Model of an ion on its second red and first blue sidebands: fourth level of a sector

A doublet (σz = ±1, σ₊ = σ₋† = |↑⟩⟨↓|) couples to an untruncated oscillator a. In units of a's quantum,
H = a†a + 0.25σz + 0.2(a²σ₊ + a†²σ₋) + 0.8(a†σ₊ + aσ₋).
Enclose the fourth-lowest eigenvalue E among the states that H connects to |1,↓⟩ (one quantum).

Bounds are rounded outwards (lower ones down, upper ones up). Gaps come from the printed numbers.

a²σ₊ annihilates |1,↓⟩, and a†σ₊ and a†²σ₋ alternately generate |1,↓⟩, |2,↑⟩, |4,↓⟩, |5,↑⟩, |7,↓⟩, …. In this chain d(n) = ⟨n|H|n⟩ and β(n) = ⟨n−1|H|n⟩², counting sites from 0.
|3j+1,↓⟩: d(2j) = (3j+1) − 0.25 = 3j + 0.75, β(2j) = 0.04(3j+1)(3j).
|3j+2,↑⟩: d(2j+1) = (3j+2) + 0.25 = 3j + 2.25, β(2j+1) = 0.64(3j+2).
Thus d = 0.75, 2.25, 3.75, 5.25, 6.75, 8.25, 9.75, 11.25, … and β = 0, 1.28, 0.48, 3.2, 1.68, 5.12, 3.6, 7.04, ….

For any weight q > 0, a link can lower the energy by at most qψ(n)² + (β/q)ψ(n−1)², by a completed square. So H ≥ diag R, with R(n) = d(n) − q(n) − β(n+1)/q(n+1) and q(0) = 0. For the tail, q(2j) = 0.25(3j+1) and q(2j+1) = 0.25(3j+2) give, for n ≥ 1,
R(2j) = 3j + 0.75 − 0.25(3j+1) − 2.56 = 2.25j − 2.06,
R(2j+1) = 3j + 2.25 − 0.25(3j+2) − 0.16(3j+3) = 1.77j + 1.27.
Beyond site 10, R(n) ≥ R(11) = 10.12 ≥ x = 4.596, so there the pivots of H − x, eliminated inwards by p(n) = d(n) − x − β(n+1)/p(n+1), are at least q(n). From q(11) = 4.25, rounding down:
p(10): 11.154 − 10.88/4.25 → 8.594
p(9): 9.654 − 9.6/8.594 → 8.536
p(8): 8.154 − 8.96/8.536 → 7.104
p(7): 6.654 − 6.24/7.104 → 5.775
p(6): 5.154 − 7.04/5.775 → 3.934
p(5): 3.654 − 3.6/3.934 → 2.738
p(4): 2.154 − 5.12/2.738 → 0.284
p(3): 0.654 − 1.68/0.284 → −5.262
p(2): −0.846 + 3.2/5.262 → −0.238
p(1): −2.346 + 0.48/0.238 → −0.33
p(0): −3.846 + 1.28/0.33 → 0.032
With three negative pivots, Sylvester's law of inertia allows at most three levels below x, so E ≥ 4.596.

Cutting the chain after site 10 can only raise each level (Ritz). At x = 4.598, rounding up:
p(10): 11.152 → 11.152
p(9): 9.652 − 9.6/11.152 → 8.792
p(8): 8.152 − 8.96/8.792 → 7.133
p(7): 6.652 − 6.24/7.133 → 5.778
p(6): 5.152 − 7.04/5.778 → 3.934
p(5): 3.652 − 3.6/3.934 → 2.737
p(4): 2.152 − 5.12/2.737 → 0.282
p(3): 0.652 − 1.68/0.282 → −5.305
p(2): −0.848 + 3.2/5.305 → −0.244
p(1): −2.348 + 0.48/0.244 → −0.38
p(0): −3.848 + 1.28/0.38 → −0.479
Four are negative, so E < 4.598.

Likewise, with more digits and enough sites to converge, for levels 1 to 5:
level | uncoupled | lower | upper
1 | 0.75 | 0.1049 | 0.1050
2 | 2.25 | 2.1127 | 2.1128
3 | 3.75 | 3.1069 | 3.1070
4 | 5.25 | 4.5964 | 4.5965
5 | 6.75 | 6.3594 | 6.3595
Levels 2 and 3 stay at least 0.994 apart.

Levels 3 to 5 have the mean spacing D ≈ 1.63. Each row is a separate certificate, whose pivots keep more digits than the worked ones.
last site kept | lower (pivots) | upper (chain cut there) | gap/D | time
3 | 2.44 (tail) | 6.48 | 2.5 | 4 ms
4 | 4.14 | 5.63 | 0.91 | 3 ms
6 | 4.46 | 4.66 | 0.12 | 4 ms
8 | 4.5929 | 4.5980 | 0.0031 | 6 ms
11 | 4.5964793 | 4.5964842 | 3.0e-6 | 5 ms
13 | 4.596482712 | 4.596482739 | 1.7e-8 | 4 ms
(tail): set by the least R further out.

The uncertified eigenvector's largest weights are 42% on |7,↓⟩, 28% on |8,↑⟩ and 17% on |4,↓⟩, with ⟨a†a⟩ ≈ 6.88 and ⟨σz⟩ ≈ −0.321.